Raising a lower bound with cutting planes, one fixed square at a time: 7 electrons in 6 orbitals of S₄⁻ as a regular tetrahedron with edges of 1.85 Å

S₄⁻, as a regular tetrahedron with edges of 1.85 Å. We keep 7 electrons in 6 localized ROHF/6-31G orbitals of the doublet, and freeze the other 58. Filled in the mean field: 1 = s(S1), 2 = s(S3), 3 = p(S3). Half filled: 4 = σ*(S1–S3). Empty: 5 = outer p(S3), 6 = outer sp(S3). Outer orbitals lie beyond the valence shells.

Let a_p and b_p remove an up and a down electron from orbital p, and E_pq = a_p†a_q + b_p†b_q. Then H = Σ h_pq E_pq + ½ Σ (pq|rs) (E_pq E_rs − δ_qr E_ps) is defined by these rounded integrals, with h_pq = h_qp and (pq|rs) = (qp|rs) = (rs|pq). Any others are set to zero. That can drop small repulsion integrals, apart from their mean field, which we add to h. With that and the rounding, this H is only a model of the active space. Energies are in millihartree.
h11 = −2311, h22 = −2703, h33 = −2351, h44 = −1894, h55 = −1318, h66 = −1260, h12 = 38, h13 = 18, h14 = −125, h15 = −8, h16 = 60, h23 = −13, h24 = 45, h25 = −47, h26 = 320, h34 = −31, h35 = 374, h36 = 50, h45 = −35, h46 = −16, h56 = 90
(11|11) = 557, (11|22) = 212, (11|33) = 223, (11|44) = 340, (11|55) = 195, (11|66) = 211, (22|22) = 557, (22|33) = 461, (22|44) = 340, (22|55) = 360, (22|66) = 374, (33|33) = 480, (33|44) = 318, (33|55) = 380, (33|66) = 315, (44|44) = 334, (44|55) = 265, (44|66) = 269, (55|55) = 345, (55|66) = 266, (66|66) = 299
(14|14) = 49, (16|16) = 8, (23|23) = 83, (24|24) = 49, (25|25) = 26, (26|26) = 57, (34|34) = 15, (35|35) = 71, (36|36) = 13, (45|45) = 7, (46|46) = 17, (56|56) = 24
(11|12) = −3, (11|13) = 6, (11|14) = −24, (11|16) = −39, (11|23) = 5, (11|24) = −36, (11|25) = −3, (11|26) = −9, (11|34) = 8, (11|35) = −21, (11|36) = −3, (11|45) = 10, (11|46) = −19, (11|56) = 3, (22|12) = −3, (22|13) = −5, (22|14) = 36, (22|15) = 4, (22|23) = 21, (22|24) = 24, (22|25) = 13, (22|26) = −112, (22|35) = −110, (22|36) = −14, (22|45) = 10, (22|46) = 16, (22|56) = −16, (33|12) = −7, (33|13) = −3, (33|14) = 35, (33|16) = −3, (33|23) = −21, (33|25) = 13, (33|26) = −80, (33|34) = 8, (33|35) = −96, (33|36) = −15, (33|46) = 11, (33|56) = −26, (44|12) = −3, (44|14) = 11, (44|16) = −11, (44|24) = −11, (44|25) = 6, (44|26) = −40, (44|34) = 6, (44|35) = −53, (44|36) = −7, (44|45) = 7, (44|56) = −8, (55|12) = −5, (55|14) = 27, (55|23) = −30, (55|25) = 9, (55|26) = −52, (55|34) = 4, (55|35) = −45, (55|36) = −13, (55|46) = 10, (55|56) = −31, (66|14) = 14, (66|23) = 14, (66|24) = 14, (66|25) = 8, (66|26) = −49, (66|35) = −53, (66|36) = −3, (66|45) = 6, (66|46) = 11, (66|56) = −5
(12|14) = −6, (12|24) = 6, (12|35) = 3, (13|23) = −4, (14|26) = −8, (14|34) = 3, (14|35) = −9, (14|36) = −4, (14|46) = 7, (14|56) = −4, (16|24) = 3, (23|25) = −35, (23|26) = −6, (23|34) = −9, (23|35) = −9, (23|36) = −12, (23|45) = 10, (23|56) = 37, (24|25) = 5, (24|34) = −6, (24|35) = 6, (24|46) = 5, (24|56) = −5, (25|26) = −5, (25|34) = 6, (25|35) = −9, (25|36) = 13, (25|45) = −4, (25|56) = −15, (26|35) = 44, (26|36) = 6, (26|45) = −4, (26|46) = 4, (26|56) = 7, (34|45) = −4, (35|45) = −4, (45|56) = 4

E₀ is the lowest energy of this finite-basis H for 7 electrons with total spin 1/2. ⟨H⟩ is linear in the moments γ_pq = ⟨E_pq⟩ and Γ(pq|rs) = ⟨E_pq E_rs⟩ − δ_qr γ_ps, the spin-free one- and two-electron reduced density matrices (RDMs). As H is real, we can take the state to be real, with γ_pq = γ_qp and Γ(pq|rs) = Γ(rs|pq) = Γ(qp|sr). Minimizing ⟨H⟩ over all values of the moments that meet a chosen set of necessary conditions is a semidefinite program, and gives a lower bound (the variational 2-RDM method, or bootstrap).

Our operators are the excitations E_pq, the triplet excitations M_pq = √6 b_p†a_q, the singlet pairs S_pq = b_q a_p + b_p a_q, the triplet pairs T_pq = √6 a_q a_p, the hole pairs S† and T†, and c_p = √2 a_p and c†. The square roots only clear fractions. Averaging a state over all directions of its spin leaves γ and Γ unchanged, so we always do so, for trial states too. Then γ and Γ determine the averages of our operators' products, through ⟨a_p†a_q⟩ = γ_pq/2, ⟨a_p†b_r†b_s a_q⟩ = [2Γ(pq|rs) + Γ(ps|rq)]/6 and ⟨a_p†a_r†a_s a_q⟩ = [Γ(pq|rs) − Γ(ps|rq)]/6, and the same with a and b exchanged.

The N-representability conditions that we impose are:
- Sum rules, two for the number of electrons and one for the total spin: Σ γ_pp = 7, Σ_r Γ(pq|rr) = 6γ_pq and Σ Γ(pq|qp) = −12.
- The square O†O has ⟨O†O⟩ ≥ 0 for every real combination O of the operators in a chosen basis, so that their moment matrix ⟨A†B⟩ is positive semidefinite. It has a block for each type of operator, and the constant 1 counts as type E. Complete blocks give the P (S, T), Q (S†, T†) and G (E, M) conditions.

For a cubic operator O, the three-body terms cancel in the anticommutator {O†, O} = O†O + OO†, which we take as its square. So ⟨{O†, O}⟩ ≥ 0 is one more condition on the same moments (Erdahl). Cubic operators in the basis get blocks of their own, with entries ⟨{A†, B}⟩. The blocks Ec and Ma hold the products E_pq c_r (spin 1/2) and M_pq a_r (spin 3/2), and if complete they give the T2 condition. Sc and Ta hold S_pq c_r (spin 1/2) and T_pq a_r (spin 3/2), and give T1. Not all are independent, as S_pq c_r + S_qr c_p + S_rp c_q = 0.

This H is small enough to diagonalize, so we do that first. To make a trial state, we take the main kets of the exact lowest state, and optimize and round their amplitudes. This trial state, which we don't normalize, gives an upper bound. In its kets, pq creates the singlet pair a_p†b_q† + a_q†b_p†, pp creates a_p†b_p†, and a lone p creates a_p†.
ψ = 1000|11 22 33 4⟩ − 49|11 22 55 4⟩ − 27|11 33 66 4⟩ − 16|11 26 35 4⟩ − 12|11 33 55 4⟩ + 9|11 23 56 4⟩ − 8|11 22 66 4⟩ − 7|11 23 55 4⟩ − 6|11 22 45 3⟩ − 6|22 35 44 1⟩ − 5|11 23 44 5⟩ − 5|11 24 33 6⟩ − 5|22 33 44 1⟩ − 5|26 33 44 1⟩ + 4|22 33 46 1⟩ − 3|11 22 55 3⟩ + 3|11 23 66 4⟩ + 3|11 26 33 5⟩ + 3|11 33 44 5⟩ − 3|11 33 55 2⟩ + 3|11 33 56 4⟩ + 3|11 33 66 2⟩ − 3|14 22 33 6⟩ − 3|22 33 66 4⟩ − 3|22 36 44 1⟩ + 2|11 22 35 4⟩ + 2|11 26 55 4⟩ + 2|11 35 66 4⟩ + 2|11 55 66 4⟩ + 2|16 33 44 2⟩ + |11 22 56 4⟩ − |11 25 33 4⟩
Its energy is U ≈ −9738.499, and its correlation energy, counted from its first ket, is 9.5. The orbitals hold 2.00, 2.00, 1.99, 1.00, 0.01 and 0.00 electrons. By the gap we mean U minus the lower bound, and by a gain or loss a rise or fall of the lower bound. We also use E₀ to judge our progress and decide when to stop.

We start with every linear and quadratic operator in the basis. The bound is then −9739.611.

Instead of enlarging the basis, we now add cutting planes: single conditions ⟨{O†, O}⟩ ≥ 0, in which O has up to 6 terms with fixed coefficients. The most violated cut on a few operators is the lowest eigenvector of their moment matrix at the minimizer. We also try 1 − θ times that matrix plus θ times the trial state's, which favours an O that nearly annihilates ψ. The eigenvectors are scaled and rounded to integers.

If the square averages to −v at the minimizer and to s in ψ, then moving the minimizer a fraction v/(v + s) of the way to ψ satisfies the cut. So its gain has the ceiling gap × v/(v + s). At each step we search the cubic operators for small sets that give a violated cut, and shortlist up to ten by cheap estimates that use ψ. We make their cuts for θ = 0, 0.5, 0.8 and 0.95, and discard any that the minimizer satisfies. We try the rest by solving again, and keep the best. Those that we show or work through are picked afterwards: the winner, and a random sample that favours cuts from the same set. Choices are made before rounding, and ties or very near ties are broken arbitrarily. Gains, losses and computed bounds follow from the rounded gaps, so a very small gain or loss shows as zero. Moments, matrix entries, weights and other diagnostics are each rounded from unrounded values, so they can disagree in the last digits, or show as zero when small. Numbers are computed in floating point unless they are called proved. Proved bounds are rounded outwards, and the windows between them come from the printed numbers, as do percentages. By the minimizer we mean the optimal moments, taken near their analytic centre if they aren't unique.

The dual solution is a certificate: it writes ⟨H⟩ as the bound plus nonnegative terms, such as weighted squares. A term's slack is its value in ψ, so the slacks add up to the gap and show where the bound, or ψ, falls short. In a tight certificate, an operator's square can therefore have a large weight only if the operator nearly annihilates ψ. A certificate's split into squares isn't unique, so squares that we quote in different places can come from different splits.

Step 1. The gap is 1.112. We try 12 cuts, and show 5.
Terms with most slack, taking at most one from each block: the square of E26 − 0.86 E55 + 0.84 E56 + 0.87 + … with weight 28 has 0.12; the square of M35 − 0.86 M55 − 0.84 M16 − 0.7 M22 + … with weight 19 has 0.11; the square of S16† + 0.83 S24† − 0.63 S15† − 0.4 S34† + … with weight 35 has 0.09.
The minimizer has Γ(22|55) = 0.0107 (0.0121 in ψ) and Γ(33|55) = 0.0018 (0.0031 in ψ). For A = S25c3, B = S35c2, C = S22c6 and D = S33c6,
⟨{A†, A}⟩ = 4 − 2γ22 − 2γ33 − 2γ55 + Γ(22|33) + 2Γ(22|55) + 2Γ(25|52) + Γ(33|55) = −0.0010
⟨{A†, B}⟩ = −2 + γ22 + γ33 + γ55 − Γ(22|55) + Γ(23|32) − Γ(25|52) − Γ(33|55) − Γ(35|53) = −0.0002, ⟨{B†, B}⟩ = 4 − 2γ22 − 2γ33 − 2γ55 + Γ(22|33) + Γ(22|55) + 2Γ(33|55) + 2Γ(35|53) = 0.0042
⟨{A†, C}⟩ = 2Γ(25|63) = −0.0019, ⟨{B†, C}⟩ = −2Γ(23|65) − 2Γ(25|63) = 0.0049, ⟨{C†, C}⟩ = 8 − 8γ22 − 4γ66 + 4Γ(22|22) + 4Γ(22|66) = 0.002
⟨{A†, D}⟩ = −2Γ(23|56) − 2Γ(26|53) = −0.0042, ⟨{B†, D}⟩ = 2Γ(26|53) = 0.0136, ⟨{C†, D}⟩ = 4Γ(23|23) = 0.008, ⟨{D†, D}⟩ = 8 − 8γ33 − 4γ66 + 4Γ(33|33) + 4Γ(33|66) = 0.029
In ψ, these entries are 0.0006; −0.00127, 0.00742; −0.00056, 0.00325, 0.0022; −0.00236, 0.0129, 0.0064, 0.026.
θ | O | ⟨{O†, O}⟩ | in ψ | ceiling | gain
0 | 2A − 2B + C + D | −0.037 | 0.0070 | 0.94 | 0.168
0.8 | 3A − 2B + C + D | −0.053 | 0.0092 | 0.95 | 0.149
0.95 | 8A + D | −0.10 | 0.027 | 0.88 | 0.047
0.95 | 3 S25c3 + S22c6 | −0.019 | 0.0043 | 0.91 | 0.093
0.5 | 2 S22c6 + 2 S25c3 − S35c2 | −0.027 | 0.0063 | 0.90 | 0.110
We keep the square of 2 S25c3 − 2 S35c2 + S22c6 + S33c6. Since S33c6 takes an electron from the nearly empty outer sp(S3), and its adjoint puts an electron into the nearly full p(S3), both nearly annihilate ψ, and its square averages to only 0.026 there.

Step 2. The gap is 0.944. We try 12 cuts, and show 8.
The minimizer has Γ(55|66) = 0.0033 (0.0020 in ψ). For A = M22a3, B = M62a5, C = M63a5 and D = M63a6,
⟨{A†, A}⟩ = 3γ22 − 3Γ(22|22) − Γ(22|33) − 2Γ(23|32) = 0.00245
⟨{A†, B}⟩ = −Γ(23|56) − 2Γ(26|53) = −0.00809, ⟨{B†, B}⟩ = 3γ66 + Γ(22|55) − 2Γ(22|66) − Γ(25|52) − Γ(26|62) − 2Γ(55|66) − Γ(56|65) = 0.0199
⟨{A†, C}⟩ = Γ(22|56) + 2Γ(25|62) = −0.00067, ⟨{B†, C}⟩ = Γ(23|55) − 2Γ(23|66) − Γ(25|53) − Γ(26|63) = 0.00313, ⟨{C†, C}⟩ = 3γ66 + Γ(33|55) − 2Γ(33|66) − Γ(35|53) − Γ(36|63) − 2Γ(55|66) − Γ(56|65) = 0.0003
⟨{A†, D}⟩ = Γ(22|66) + 2Γ(26|62) = 0.00380, ⟨{B†, D}⟩ = Γ(23|56) − Γ(26|53) = −0.0114, ⟨{C†, D}⟩ = Γ(33|56) − Γ(35|63) − 3Γ(56|66) = −0.00118, ⟨{D†, D}⟩ = 3γ66 − Γ(33|66) − 2Γ(36|63) − 3Γ(66|66) = 0.0063
In ψ, these entries are 0.00357; −0.00764, 0.0198; −0.00092, 0.0031, 0.0019; 0.00506, −0.0117, −0.0016, 0.0082.
θ | O | ⟨{O†, O}⟩ | in ψ | ceiling | gain
0 | 4A + 3B − 3C + 2D | −0.050 | 0.028 | 0.61 | 0.044
0.5 | 3A + 2B − 2C + D | −0.023 | 0.012 | 0.62 | 0.042
0.8 | 4A + B − C − D | −0.010 | 0.0068 | 0.56 | 0.006
0.95 | 5A − 2D + B − C | −0.0089 | 0.010 | 0.44 | 0.003
0.5 | 2 M32a6 − M22a5 | −0.013 | 0.0025 | 0.79 | 0.043
0.8 | 2 M32a6 − M65a6 | −0.011 | 0.0020 | 0.80 | 0.044
0.5 | 2 M63a5 − M52a5 | −0.0085 | 0.0040 | 0.64 | 0.022
0.5 | 2 S33c5 − S26c3 | −0.011 | 0.0022 | 0.79 | 0.019
We keep the square of 4 M22a3 + 3 M62a5 − 3 M63a5 + 2 M63a6. Since M63a5 takes an electron from the nearly empty outer p(S3), and its adjoint takes an electron from the nearly empty outer sp(S3), both nearly annihilate ψ, and its square averages to only 0.0019 there.

Step 3. The gap is 0.900. We try 9 cuts, and show 5.
The minimizer has Γ(22|66) = 0.0019 (0.0026 in ψ) and Γ(25|63) = −0.0008 (−0.0003 in ψ; coefficient 26 in ⟨H⟩). For A = M32a6 and B = M22a5,
⟨{A†, A}⟩ = 3γ33 − 2Γ(22|33) + Γ(22|66) − Γ(23|32) − Γ(26|62) − 2Γ(33|66) − Γ(36|63) = −0.0001
⟨{A†, B}⟩ = −2Γ(23|65) − Γ(25|63) = 0.0040, ⟨{B†, B}⟩ = 3γ22 − 3Γ(22|22) − Γ(22|55) − 2Γ(25|52) = 0.006
In ψ, these entries are 0.00147; 0.00297, 0.0085.
θ | O | ⟨{O†, O}⟩ | in ψ | ceiling | gain
0 | 2A − B | −0.010 | 0.0025 | 0.72 | 0.029
0.8 | 3A − B | −0.019 | 0.0039 | 0.75 | 0.026
0.8 | 4 M32a6 + M23a6 | −0.030 | 0.0043 | 0.79 | 0.023
0 | 2 M32a6 − M65a6 | −0.010 | 0.0020 | 0.75 | 0.033
0 | 2 S22c6 − S35c2 | −0.0083 | 0.0034 | 0.64 | 0.017
We keep the square of 2 M32a6 − M65a6.

Step 4. The gap is 0.867. We try 16 cuts, and show 4.
Slack in each block or other part of the certificate, leaving out any that rounds to zero: E 0.26, M 0.28, S 0.02, S† 0.15, T 0.02, T† 0.05, cuts 0.09.
The minimizer has Γ(66|66) = 0.0026 (0.0017 in ψ) and Γ(33|66) = 0.0046 (0.0054 in ψ). For A = M33a5, B = M65a6 and C = M55a6,
⟨{A†, A}⟩ = 3γ33 − 3Γ(33|33) − Γ(33|55) − 2Γ(35|53) = 0.00042
⟨{A†, B}⟩ = Γ(33|66) + 2Γ(36|63) = −0.0026, ⟨{B†, B}⟩ = 3γ66 − Γ(55|66) − 2Γ(56|65) − 3Γ(66|66) = 0.0027
⟨{A†, C}⟩ = Γ(33|56) + 2Γ(35|63) = 0.0010, ⟨{B†, C}⟩ = 3γ56 − 3Γ(55|56) − 3Γ(56|66) = 0.0006, ⟨{C†, C}⟩ = 3γ55 − 3Γ(55|55) − Γ(55|66) − 2Γ(56|65) = 0.003
In ψ, these entries are 0.00176; −0.00166, 0.0038; 0.0011, 0.0001, 0.004.
θ | O | ⟨{O†, O}⟩ | in ψ | ceiling | gain
0 | 3A + 2B − C | −0.022 | 0.0081 | 0.63 | 0.018
0.95 | 4A + 2B − C | −0.031 | 0.012 | 0.63 | 0.016
0.95 | 9 S36c5 + S55c2 | −0.087 | 0.027 | 0.66 | 0.014
0.95 | 4 S36c5 − S56c3 | −0.020 | 0.0062 | 0.66 | 0.014
We keep the square of 3 M33a5 + 2 M65a6 − M55a6.

Step 5. The gap is 0.849. We try 19 cuts, and show 7.
The minimizer has Γ(55|55) = 0.0066 (0.0053 in ψ) and Γ(55|66) = 0.0035 (0.0020 in ψ). For A = M52a5, B = M53a6 and C = M63a5,
⟨{A†, A}⟩ = 3γ55 − Γ(22|55) − 2Γ(25|52) − 3Γ(55|55) = 0.00531
⟨{A†, B}⟩ = Γ(23|56) − Γ(26|53) = −0.0112, ⟨{B†, B}⟩ = 3γ55 − 2Γ(33|55) + Γ(33|66) − Γ(35|53) − Γ(36|63) − 2Γ(55|66) − Γ(56|65) = 0.0201
⟨{A†, C}⟩ = −2Γ(23|65) − Γ(25|63) = 0.00335, ⟨{B†, C}⟩ = −3Γ(56|56) = −0.00362, ⟨{C†, C}⟩ = 3γ66 + Γ(33|55) − 2Γ(33|66) − Γ(35|53) − Γ(36|63) − 2Γ(55|66) − Γ(56|65) = 0.0017
In ψ, these entries are 0.0083; −0.01174, 0.020; 0.00297, −0.00397, 0.0019.
θ | O | ⟨{O†, O}⟩ | in ψ | ceiling | gain
0 | 2A + B − C | −0.0079 | 0.0042 | 0.55 | 0.016
0.8 | 3A − 3C + B | −0.023 | 0.012 | 0.56 | 0.016
0.95 | 5A − 5C + 2B | −0.063 | 0.031 | 0.57 | 0.016
0 | M53a5 | −0.00046 | 0.0015 | 0.199 | 0.001
0.8 | 7 M55a6 − 3 M32a5 + M52a5 | −0.059 | 0.041 | 0.50 | 0.009
0 | 5 M53a5 − M62a5 | −0.025 | 0.016 | 0.52 | 0.006
0.5 | 6 S33c5 − 3 S44c5 − 2 S22c5 + S24c5 | −0.086 | 0.023 | 0.67 | 0.009
We keep the square of 2 M52a5 + M53a6 − M63a5.

Step 6. The gap is 0.833. We try 17 cuts, and show 5.
The minimizer has Γ(55|66) = 0.0034 (0.0020 in ψ). For A = M22a3, B = M52a6 and C = M62a5,
⟨{A†, A}⟩ = 3γ22 − 3Γ(22|22) − Γ(22|33) − 2Γ(23|32) = 0.0022
⟨{A†, B}⟩ = −Γ(23|65) − 2Γ(25|63) = 0.0022, ⟨{B†, B}⟩ = 3γ55 − 2Γ(22|55) + Γ(22|66) − Γ(25|52) − Γ(26|62) − 2Γ(55|66) − Γ(56|65) = 0.002
⟨{A†, C}⟩ = −Γ(23|56) − 2Γ(26|53) = −0.0078, ⟨{B†, C}⟩ = −3Γ(56|56) = −0.0041, ⟨{C†, C}⟩ = 3γ66 + Γ(22|55) − 2Γ(22|66) − Γ(25|52) − Γ(26|62) − 2Γ(55|66) − Γ(56|65) = 0.020
In ψ, these entries are 0.00357; 0.0019, 0.0022; −0.00764, −0.00397, 0.0198.
θ | O | ⟨{O†, O}⟩ | in ψ | ceiling | gain
0 | 3A − B + C | −0.010 | 0.0048 | 0.56 | 0.019
0.5 | 5 M22a6 − 3 M42a6 − M32a5 | −0.041 | 0.032 | 0.47 | 0.010
0.95 | 4 S36c5 + S34c5 | −0.0077 | 0.0093 | 0.38 | 0.002
0 | 2 S34c5 + S36c5 | −0.0090 | 0.010 | 0.39 | 0.004
0.5 | 4 T24a6 + 4 T34a5 + 3 T23a5 − 2 T23a6 + T34a6 | −0.048 | 0.0052 | 0.75 | 0.008
We keep the square of 3 M22a3 − M52a6 + M62a5.

Step 7. The gap is 0.814. We try 21 cuts, and show 6.
Terms with most slack: the square of M26 − 0.9 M35 + 0.33 M14 + 0.24 M16 + … with weight 40 has 0.12; the square of S16† + 0.83 S24† − 0.24 S34† − 0.24 S15† + … with weight 53 has 0.08; the square of E23 + 0.71 E65 − 0.64 E56 + 0.61 + … with weight 57 has 0.06.
The minimizer has Γ(24|43) = 0.0004 (−0.0004 in ψ; coefficient −12 in ⟨H⟩) and Γ(44|55) = 0.0084 (0.0076 in ψ). For A = E43c5, B = E42c5 and C = E42c6,
⟨{A†, A}⟩ = 2γ44 + Γ(33|55) + 2Γ(34|43) − Γ(44|55) = −0.0009
⟨{A†, B}⟩ = Γ(23|55) + 2Γ(24|43) = 0.0029, ⟨{B†, B}⟩ = 2γ44 + Γ(22|55) + 2Γ(24|42) − Γ(44|55) = 0.009
⟨{A†, C}⟩ = Γ(23|65) = −0.0014, ⟨{B†, C}⟩ = Γ(22|56) − Γ(44|56) = 0.0001, ⟨{C†, C}⟩ = 2γ44 + Γ(22|66) + 2Γ(24|42) − Γ(44|66) = 0.0028
In ψ, these entries are 0.00275; 0.0012, 0.009; −0.00134, 0.0001, 0.0030.
θ | O | ⟨{O†, O}⟩ | in ψ | ceiling | gain
0 | 3A − B + C | −0.022 | 0.021 | 0.42 | 0.005
0.5 | 4A + 2C − B | −0.040 | 0.034 | 0.44 | 0.005
0.8 | 4A + 3C − B | −0.038 | 0.038 | 0.41 | 0.005
0.95 | 5 M42a6 + 4 M43a5 − 3 M22a6 − M33a6 + M43a6 | −0.043 | 0.016 | 0.59 | 0.010
0 | 3 S34c5 − S24c5 + S24c6 | −0.025 | 0.021 | 0.44 | 0.006
0.5 | S34c5 + S36c5 | −0.0033 | 0.0027 | 0.45 | 0.004
We keep the square of 5 M42a6 + 4 M43a5 − 3 M22a6 − M33a6 + M43a6.

Step 8. The gap is 0.804. We try 9 cuts, and show 5.
For A = S34c5 and B = S24c6,
⟨{A†, A}⟩ = 4 − 2γ33 − 2γ44 − 2γ55 + 2Γ(33|44) + Γ(33|55) + 2Γ(34|43) + Γ(44|55) = −0.0019
⟨{A†, B}⟩ = Γ(23|65) = −0.00144, ⟨{B†, B}⟩ = 4 − 2γ22 − 2γ44 − 2γ66 + 2Γ(22|44) + Γ(22|66) + 2Γ(24|42) + Γ(44|66) = 0.0020
In ψ, these entries are 0.0026; −0.0013, 0.0029.
θ | O | ⟨{O†, O}⟩ | in ψ | ceiling | gain
0 | 2A + B | −0.011 | 0.0081 | 0.46 | 0.009
0.8 | B + A | −0.0028 | 0.0029 | 0.39 | 0.008
0.95 | 4 S34c5 − S24c5 | −0.044 | 0.043 | 0.41 | 0.008
0.8 | S34c5 | −0.0019 | 0.0026 | 0.34 | 0.005
0 | 2 S34c5 + S36c5 | −0.012 | 0.010 | 0.44 | 0.007
We keep the square of 2 S34c5 + S24c6.

Step 9. The gap is 0.795. We try 19 cuts, and show 5.
The minimizer has γ66 = 0.00411 (0.00385 in ψ) and γ55 = 0.0080 (0.0075 in ψ). For A = T12a6 and B = T13a5,
⟨{A†, A}⟩ = 6 − 3γ11 − 3γ22 − 3γ66 + Γ(11|22) + Γ(11|66) − Γ(12|21) − Γ(16|61) + Γ(22|66) − Γ(26|62) = 0.00050
⟨{A†, B}⟩ = Γ(23|65) − Γ(25|63) = −0.00111, ⟨{B†, B}⟩ = 6 − 3γ11 − 3γ33 − 3γ55 + Γ(11|33) + Γ(11|55) − Γ(13|31) − Γ(15|51) + Γ(33|55) − Γ(35|53) = 0.00122
In ψ, these entries are 0.00120; −0.00106, 0.00206.
θ | O | ⟨{O†, O}⟩ | in ψ | ceiling | gain
0 | 3A + 2B | −0.0039 | 0.0063 | 0.30 | 0.005
0.95 | 11 S33c5 − 3 S22c5 + S24c5 − S44c5 | −0.13 | 0.036 | 0.62 | 0.003
0.95 | 4 S33c5 − S22c5 | −0.010 | 0.0050 | 0.53 | 0.001
0 | 5 S34c5 − 3 S24c5 + 2 S24c6 + 2 S33c5 − 2 S45c3 + 2 S46c3 | −0.090 | 0.070 | 0.45 | 0.010
0.8 | 8 S36c5 + 3 S34c5 − S24c5 + S24c6 | −0.046 | 0.044 | 0.41 | 0.001
We keep the square of 5 S34c5 − 3 S24c5 + 2 S24c6 + 2 S33c5 − 2 S45c3 + 2 S46c3.

Step 10. The gap is 0.785. We try 19 cuts, and show 7.
The minimizer has Γ(22|24) = −0.0016 (0.0001 in ψ; coefficient 48 in ⟨H⟩) and Γ(22|66) = 0.0020 (0.0026 in ψ). For A = S22c6, B = S46c2, C = S24c6 and D = S33c6,
⟨{A†, A}⟩ = 8 − 8γ22 − 4γ66 + 4Γ(22|22) + 4Γ(22|66) = 0.00147
⟨{A†, B}⟩ = 2γ24 − 2Γ(22|24) − 2Γ(24|66) − 2Γ(26|64) = 0.00116, ⟨{B†, B}⟩ = 4 − 2γ22 − 2γ44 − 2γ66 + Γ(22|44) + Γ(22|66) + 2Γ(44|66) + 2Γ(46|64) = 0.0014
⟨{A†, C}⟩ = −4γ24 + 4Γ(22|24) + 2Γ(24|66) = −0.00067, ⟨{B†, C}⟩ = −2 + γ22 + γ44 + γ66 − Γ(22|44) − Γ(24|42) + Γ(26|62) − Γ(44|66) − Γ(46|64) = 0.0014, ⟨{C†, C}⟩ = 4 − 2γ22 − 2γ44 − 2γ66 + 2Γ(22|44) + Γ(22|66) + 2Γ(24|42) + Γ(44|66) = 0.002
⟨{A†, D}⟩ = 4Γ(23|23) = 0.00755, ⟨{B†, D}⟩ = −2Γ(23|43) = 0.0005, ⟨{C†, D}⟩ = 4Γ(23|43) = −0.0011, ⟨{D†, D}⟩ = 8 − 8γ33 − 4γ66 + 4Γ(33|33) + 4Γ(33|66) = 0.0264
In ψ, these entries are 0.00224; 0.00024, 0.0029; 0.0000, 0.0010, 0.003; 0.00644, 0.0002, −0.0005, 0.0260.
θ | O | ⟨{O†, O}⟩ | in ψ | ceiling | gain
0 | 4A − 2B + C − D | −0.028 | 0.019 | 0.47 | 0.009
0.5 | 4A + C − D − B | −0.021 | 0.014 | 0.47 | 0.007
0.8 | 4A − D − B | −0.017 | 0.012 | 0.46 | 0.005
0.95 | 4A − D | −0.010 | 0.010 | 0.39 | 0.002
0.95 | 14 M32a6 + 7 M22a6 + 4 M23a6 + 3 M33a6 − 2 M42a6 − M43a6 | −0.18 | 0.057 | 0.60 | 0.007
0.5 | 11 M32a6 + 3 M23a6 − M43a6 | −0.046 | 0.039 | 0.42 | 0.007
0 | 4 S22c6 − 2 S46c2 − S33c6 | −0.021 | 0.019 | 0.41 | 0.006
We keep the square of 4 S22c6 − 2 S46c2 + S24c6 − S33c6.

Step 11. The gap is 0.776. We try 25 cuts, and show 7.
The minimizer has Γ(24|33) = −0.004 (0.000 in ψ; coefficient 0 in ⟨H⟩) and Γ(22|66) = 0.0021 (0.0026 in ψ). For A = M32a6, B = M23a6 and C = M43a6,
⟨{A†, A}⟩ = 3γ33 − 2Γ(22|33) + Γ(22|66) − Γ(23|32) − Γ(26|62) − 2Γ(33|66) − Γ(36|63) = 0.00108
⟨{A†, B}⟩ = −3Γ(23|23) = −0.00529, ⟨{B†, B}⟩ = 3γ22 − 2Γ(22|33) − 2Γ(22|66) − Γ(23|32) − Γ(26|62) + Γ(33|66) − Γ(36|63) = 0.0204
⟨{A†, C}⟩ = −3Γ(23|43) = 0.0011, ⟨{B†, C}⟩ = 3γ24 − Γ(23|34) − 2Γ(24|33) − 2Γ(24|66) − Γ(26|64) = 0.0018, ⟨{C†, C}⟩ = 3γ44 − 2Γ(33|44) + Γ(33|66) − Γ(34|43) − Γ(36|63) − 2Γ(44|66) − Γ(46|64) = 0.0155
In ψ, these entries are 0.001473; −0.00483, 0.01942; 0.00036, 0.0003, 0.0141.
θ | O | ⟨{O†, O}⟩ | in ψ | ceiling | gain
0 | 8A + 2B − C | −0.028 | 0.025 | 0.41 | 0.008
0.5 | 11A + 3B − C | −0.054 | 0.039 | 0.45 | 0.010
0.8 | 15A + 4B − C | −0.10 | 0.063 | 0.48 | 0.010
0.95 | 16A + 4B − C | −0.11 | 0.070 | 0.47 | 0.010
0.5 | 6 M32a6 + 3 M22a6 + 2 M23a5 + 2 M23a6 − 2 M42a6 | −0.037 | 0.019 | 0.51 | 0.005
0.95 | 15 M32a6 + 4 M23a6 − M42a6 − M43a6 | −0.12 | 0.062 | 0.51 | 0.010
0.5 | 7 T12a6 + 6 T13a5 − T12a5 | −0.024 | 0.030 | 0.34 | 0.007
We keep the square of 15 M32a6 + 4 M23a6 − M43a6.

Step 12, showing only what we keep:
step | gap | θ | O | ⟨{O†, O}⟩ | in ψ | ceiling | gain
12 | 0.766 | 0 | 3 S26c5 − 2 S55c3 − S66c3 | −0.010 | 0.0052 | 0.50 | 0.014

With 12 cuts, the bound is −9739.251 and the gap is 0.752. We stop here, because our limited search finds no candidate that gains much, though a wider one might. These are the cuts' weights in the final certificate, and what each is now worth:
step | gain when added | weight now | loss if removed now
1 | 0.168 | 5.0 | 0.054
2 | 0.044 | 0.61 | 0.008
3 | 0.033 | 0 | 0.000
4 | 0.018 | 2.3 | 0.032
5 | 0.016 | 3.2 | 0.013
6 | 0.019 | 4.5 | 0.027
7 | 0.010 | 0.19 | 0.002
8 | 0.009 | 0.26 | 0.001
9 | 0.010 | 0.23 | 0.014
10 | 0.009 | 0.79 | 0.016
11 | 0.010 | 0.18 | 0.015
12 | 0.014 | 2.3 | 0.014
Putting the cuts' terms into the basis instead (31 more operators), so that the solver can choose the coefficients, leaves a gap of 0.677.

For comparison, we can always take the most violated cut that we find, with θ = 0. To offset the factors √6, we divide the violations in blocks Ma and Ta by 1.5 before comparing them. That gives these cuts and gaps: 2 S25c3 − 2 S35c2 + S22c6 + S33c6 → 0.944; 3 S34c5 − S24c5 − S45c3 → 0.931; 3 S33c5 − S22c5 → 0.914; 4 S26c5 − 3 S55c3 − 2 S56c2 − 2 S66c3 → 0.863; 4 S34c5 − 4 S45c3 − 3 S24c5 + 3 S44c5 + 2 S46c3 → 0.858; 3 S33c5 + 2 S34c5 − S22c5 − S44c5 − S45c3 → 0.854; 3 S33c5 + 2 S24c5 − 2 S44c5 − S22c5 − S46c3 − S55c3 → 0.849; 3 S24c6 − 3 S46c2 + 2 S22c6 + 2 S34c5 − S24c5 − S45c3 → 0.838; 3 S34c5 − 2 S44c3 − 2 S45c3 + 2 S55c3 − S35c6 → 0.837; 4 S36c2 + 3 S25c3 − 3 S26c3 + 2 S22c5 → 0.819. After as many cuts, the search above had 0.776.

Completing every cubic block would leave a gap of 0.090.

The sum-of-squares certificate for the conditions that we chose, rounded to rational numbers and verified in exact arithmetic, proves E₀ ≥ −9739.252.

With the trial state, we have proved −9739.252 ≤ E₀ ≤ −9738.498, a window of 0.754, or 7.9% of ψ's correlation energy. Our earlier diagonalization gave E₀ ≈ −9738.528, so the lower bound is off by 0.724 and the upper by 0.030.